Free energy of the three-species Widom–Rowlinson gas on the square lattice with second neighbours

The infinite square lattice with second neighbours has a site at each integer (x,y). Sites that differ by (1,0) or (0,1) share a bond of type 1, and those that differ by (1,−1) or (1,1) share a bond of type 2. Each site is empty (0, with n = 0) or holds a particle a, b or c (n = 1). cᵢⱼ is 1 for two particles of different species and otherwise 0. The Boltzmann weight has a factor (1 − cᵢⱼ) for each bond of type 1, (3/2)^cᵢⱼ for each bond of type 2 and 3^nᵢ for each site. Bound κ = lim Z^(1/N), where Z sums these weights on a rectangle of N sites with free boundaries. The free energy per site is −kT ln κ.

Bounds are rounded outwards (lower ones down, upper ones up), and the gaps between them come from the printed numbers.

Let λₙ and μₙ be the growth factors of Z per row on an open strip and on a cylinder, with rows of n sites. Building Z column by column instead uses a matrix S that is symmetric, because the weights are mirror symmetric. Rayleigh's principle for S, with half of a strip as trial vector, gives κ^(n−m) ≥ λₙ/λₘ for odd m < n, and tr Sⁿ gives κⁿ ≤ μₙ for even n (Calkin–Wilf).

Each growth factor is the top eigenvalue of a transfer matrix T. Rows equivalent under spatial symmetry, exchanging b with c or exchanging a with b form one class. Entry (i, j) sums the weights of all rows of class j that can follow one of class i. Rows that are forbidden, or that nothing can follow, are left out.

Strip of 1, on 0, a: T = [1 9; 1 3], so λ₁ = 2 + √10 ≈ 5.1623.
Strip of 2, on 00, 0a, aa: T = [1 18 27; 1 15 9; 1 6 9] has the characteristic factor x³ − 25x² + 60x + 162, so λ₂ ≈ 21.927.
Cylinder of 2, joined both ways round, on 00, 0a, aa: 2T = [2 36 54; 2 39 18; 2 12 18] has the characteristic factor x³ − 59x² + 420x + 1944, so μ₂ ≈ 24.889.
Strip of 3, on 000, 00a, 0a0, 0aa, a0a, a0b, aaa: 4T = [4 72 36 216 108 216 324; 4 48 48 180 36 72 108; 4 96 12 72 198 378 108; 4 60 12 72 36 108 108; 4 24 66 72 36 0 108; 4 24 63 108 0 36 0; 4 24 12 72 36 0 108] maps (25, 15, 23, 11, 10, 9, 7) to (9676, 5668, 8746, 4156, 3886, 3421, 2644), so 2644/7 ≤ 4λ₃ ≤ 3886/10. Numerically, λ₃ ≈ 94.984.
Cylinder of 3, on 000, 00a, 0aa, aaa: 2T = [2 54 162 162; 2 54 135 54; 2 45 54 54; 2 18 54 54] maps (35, 25, 16, 12) to (5956, 4228, 2707, 2032), so 4228/25 ≤ 2μ₃ ≤ 5956/35. Numerically, μ₃ ≈ 84.611.
Cylinder of 4, on 0000, 000a, 00aa, 0a0a, 0a0b, 0aaa, aaaa: 16T = [16 576 1728 864 1728 5184 3888; 16 576 1440 936 1800 3672 1296; 16 480 1224 288 864 1728 1296; 16 624 576 1746 2754 1728 1296; 16 600 864 1377 2736 1944 0; 16 408 576 288 648 1728 1296; 16 192 576 288 0 1728 1296] maps (46, 37, 21, 39, 36, 17, 12) to (289024, 231568, 131464, 248086, 226327, 107416, 76096), so 231568/37 ≤ 16μ₄ ≤ 248086/39. Numerically, μ₄ ≈ 394.10.

Each eigenvalue lies between a Rayleigh quotient and the largest ratio (Tv)ᵢ/vᵢ of a positive vector (Collatz–Wielandt), and what follows uses those enclosures unrounded, or the exact values. The table takes the best m, and gives the least gap so far in ln κ over the estimated entropy, Δ ≈ 0.73 per site. The time at n = 5 includes finding μ₅.
n | m | κ ≥ | κ ≤ | gap/Δ | time
2 | 1 | 4.2474 | 4.9889 | 22% | <0.01 s
3 | 1 | 4.2894 | – | 21% | <0.01 s
4 | 3 | 4.3448 | 4.4556 | 3.4% | <0.01 s
5 | 3 | 4.3481 | – | 3.3% | 0.01 s
6 | 5 | 4.3540 | 4.3841 | 0.94% | 0.05 s
7 | 5 | 4.3546 | – | 0.92% | 0.04 s
8 | 7 | 4.3558 | 4.3663 | 0.33% | 2 s
9 | 7 | 4.3559 | – | 0.33% | 2 s

Parity matters here: μ₅^(1/5) = 4.3509 is below κ. The trial vector may also weight the states 0, a, b, c along each side of the strip: (3, 2, 2, 2) lifts √(λ₃/λ₁) from 4.2894 to 4.3353, and (2, 1, 1, 1) lifts √(λ₅/λ₃) from 4.3481 to 4.3537.

Altogether 4.3559 ≤ κ ≤ 4.3663, so 1.4715 ≤ ln κ ≤ 1.4740. With all weights raised to the powers 1 ∓ 0.2, μ₈ gives κ ≤ 3.7779 and κ ≤ 5.0865. As ln κ is convex in that power, chords to κ ≥ 4.3559 bound its slope, the mean log weight per site: 0.711 ≤ ⟨ln w⟩ ≤ 0.776. So the entropy has 0.695 ≤ ln κ − ⟨ln w⟩ ≤ 0.763.